Bosons with frustrated hopping on the triangular bilayer at fixed chemical potential: moment bootstrap

Each site of the infinite triangular bilayer (one layer directly above the other) holds any number of bosons, n = b†b. A site has 6 in-plane bonds and 1 interlayer bond.
H = Σ_in-plane (b_i†b_j + h.c.) + 2 Σ_interlayer (b_i†b_j + h.c.) + 15 Σ n_i(n_i − 1) − 14 Σ n_i.
Bound e, the lowest energy per site over all particle numbers.

Bounds and proved ranges are rounded outwards (lower ends down, upper ends up). Gaps come from the rounded bounds.

For a first lower bound, dropping (b_i + b_j)†(b_i + b_j) ≥ 0 from every bond leaves 15n(n − 1) − 22n on each site. For n = 0, 1, 2, … this convex function starts 0, −22, −14, 24, so e ≥ −22.

Trial states give the upper bounds −14 from mean-field theory, which has n = 1; −14.336 from a product of clusters of 4 sites.

The bootstrap works with the moments of a large periodic lattice's ground state, which stays a ground state when averaged over the space group, complex conjugation and the global phase. Let 1 be a neighbour of site 0 across an in-plane bond and 2 be a neighbour across an interlayer bond, and average over the choices. Then
e = −14⟨n⟩ + 15⟨b†²b²⟩ + 6⟨b₀†b₁⟩ + 2⟨b₀†b₂⟩.
Minimizing this under constraints that the ground state obeys gives a lower bound. For any operators O, the matrix ⟨O†O′⟩ is positive (positivity), and ⟨[H, O]⟩ = 0 (stationarity). As no O can lower the energy, the matrix G(O, O′) = ½⟨O†[H, O′] + O′†[H, O]⟩ is positive too (stability). For example,
G(b, b) = 14⟨n⟩ − 30⟨b†²b²⟩ − 6⟨b₀†b₁⟩ − 2⟨b₀†b₂⟩
G(b†, b†) = −14 + 46⟨n⟩ + 30⟨b†²b²⟩ + 6⟨b₀†b₁⟩ + 2⟨b₀†b₂⟩
G(n, n) = −6⟨b₀†b₁⟩ − 2⟨b₀†b₂⟩
G(b², b²) = −2⟨b†²b²⟩ − 60⟨b†³b³⟩ − 12⟨b₀†²b₀b₁⟩ − 4⟨b₀†²b₀b₂⟩
G(b†b², b†b²) = −16⟨b†²b²⟩ − 76⟨b†³b³⟩ − 30⟨b†⁴b⁴⟩ − 12⟨b₀†²b₀b₁⟩ − 4⟨b₀†²b₀b₂⟩ − 6⟨b₀†³b₀²b₁⟩ − 2⟨b₀†³b₀²b₂⟩
G(b†², b†²) = 4 + 368⟨n⟩ + 362⟨b†²b²⟩ + 60⟨b†³b³⟩ + 24⟨b₀†b₁⟩ + 8⟨b₀†b₂⟩ + 12⟨b₀†²b₀b₁⟩ + 4⟨b₀†²b₀b₂⟩
G(b, b†b²) = −16⟨b†²b²⟩ − 30⟨b†³b³⟩ − 6⟨b₀†²b₀b₁⟩ − 2⟨b₀†²b₀b₂⟩

The first rung is positivity for the operators 1, b₀², b₀³, and b, b† and n on site 0 and its 7 neighbours. Later rungs add stationarity and stability, which grow with the moments in use, and these groups of operators with their adjoints (not counting any that the first rung has):
hops (14 operators): b_i†b_j, n_j on bonds at site 0
far (36 operators): b within two steps
cubics (72 operators): b_i, n_i b_i, n_i b_j, b_i†b_j² on the hops' bonds
pairs (29 operators): b_i², b_i b_j there
quartics (43 operators): b_i†²b_i², b_i†²b_i b_j, n_i n_j there
integers: ⟨O†(n₀ − m)(n₀ − m − 1)O′⟩ is positive, for m = 0…3 and O of degree 2 or less
Each dual certificate is checked in interval arithmetic. Its residual is controlled by a priori bounds ⟨b†ᵏbᵏ⟩ ≤ 1.8, 1.3, 0.53, 0.34, … for k = 1, 2, …, which follow from G(bᵏ, bᵏ) ≥ 0.

Each row keeps the earlier constraints. Where there was a choice, the first column shows the gap that each candidate would leave, and the best was taken. Gaps to −14.336 are relative to the size of the best trial state's hopping energy, which is 0.677.
gap if added | added | moments | largest matrix | e ≥ | gap | seconds (other candidates excluded)
– | first rung | 13 | 9 | −19.267 | 728% | 0.03
– | stationarity and stability | 22 | 9 | −19.267 | 728% | 0.03
hops 204%, far 728%, cubics 216%, pairs 728%, quartics 626%, integers 689% | hops | 125 | 23 | −15.716 | 204% | 0.1
far 202%, cubics 131%, pairs 178%, quartics 96%, integers 204%* | quartics | 314 | 66 | −14.985 | 96% | 0.5
far 96%, cubics 86%, pairs 96%, integers 93% | cubics | 842 | 66 | −14.919 | 86% | 5
far 65%, pairs 86%, integers 85% | far | 1121 | 66 | −14.775 | 65% | 9
pairs 65%, integers 63% | integers | 1121 | 66 | −14.762 | 63% | 15
– | pairs | 1121 | 66 | −14.761 | 63% | 10
The last rung has 97 stationarity equations. Its gap is 185% without stability, 131%* without quartics, 92% without cubics, 85% without far, 71% without hops, 65% without integers, 64% without stationarity and still 63% without pairs. An asterisk means that the solver stalled short of the optimum, and the entry is the best that was certified with those constraints or some of them.

Some optimal moments of the first and last rungs follow. They are uncertified, and quantities at an optimum use their unrounded values. Extremizing a moment on the last rung, with the energy held below the best trial state's, proves a range for it. A dash marks a first-rung moment that isn't in e, or a range that wasn't calculated.
moment | first rung | last rung | proved range
⟨n⟩ | 1.133 | 1.005 | 0.954 to 1.036
⟨b†²b²⟩ | 0.151 | 0.067 | 0.024 to 0.123
⟨b₀†b₁⟩ | −0.57 | −0.16 | −0.21 to −0.05
⟨b₀†b₂⟩ | −1.133 | −0.359 | –
⟨n₀n₁⟩ | – | 1.005 | –
⟨b†³b³⟩ | – | 0.001 | –
At the last optimum, G(b, b†b²)² ≤ G(b, b) G(b†b², b†b²) reads 0.177² ≤ 13.8 × 0.731. The bounds leave open whether the density is exactly 1. In all, −14.761 ≤ e ≤ −14.336. Fitted to the last rung's moments, the operator A ≈ b₀ + 5.84n₀b₀ + 0.35 Σ_in-plane b_j + 1.44 Σ_interlayer b_j − 0.093n₀ Σ_in-plane b_j − 0.35n₀ Σ_interlayer b_j − 0.23 Σ_in-plane n_j b_j + 3.73 Σ_interlayer n_j b_j has ⟨A†A⟩ = 0.053 before rounding, against 1.0 for its first term alone, so its square is a nearly tight constraint.

With stationarity, stability, hops, quartics and cubics added, at other chemical potentials:
coefficient of Σ n | e ≥ | trial state's e | ⟨n⟩
1 | −1.55 | −1.04 | 0.30 to 0.76
−13/2 | −7.60 | −6.83 | 0.74 to 1.03
−43/2 | −22.85 | −22.05 | 0.97 to 1.49
−29 | −33.54 | −32.08 | 1.25 to 1.88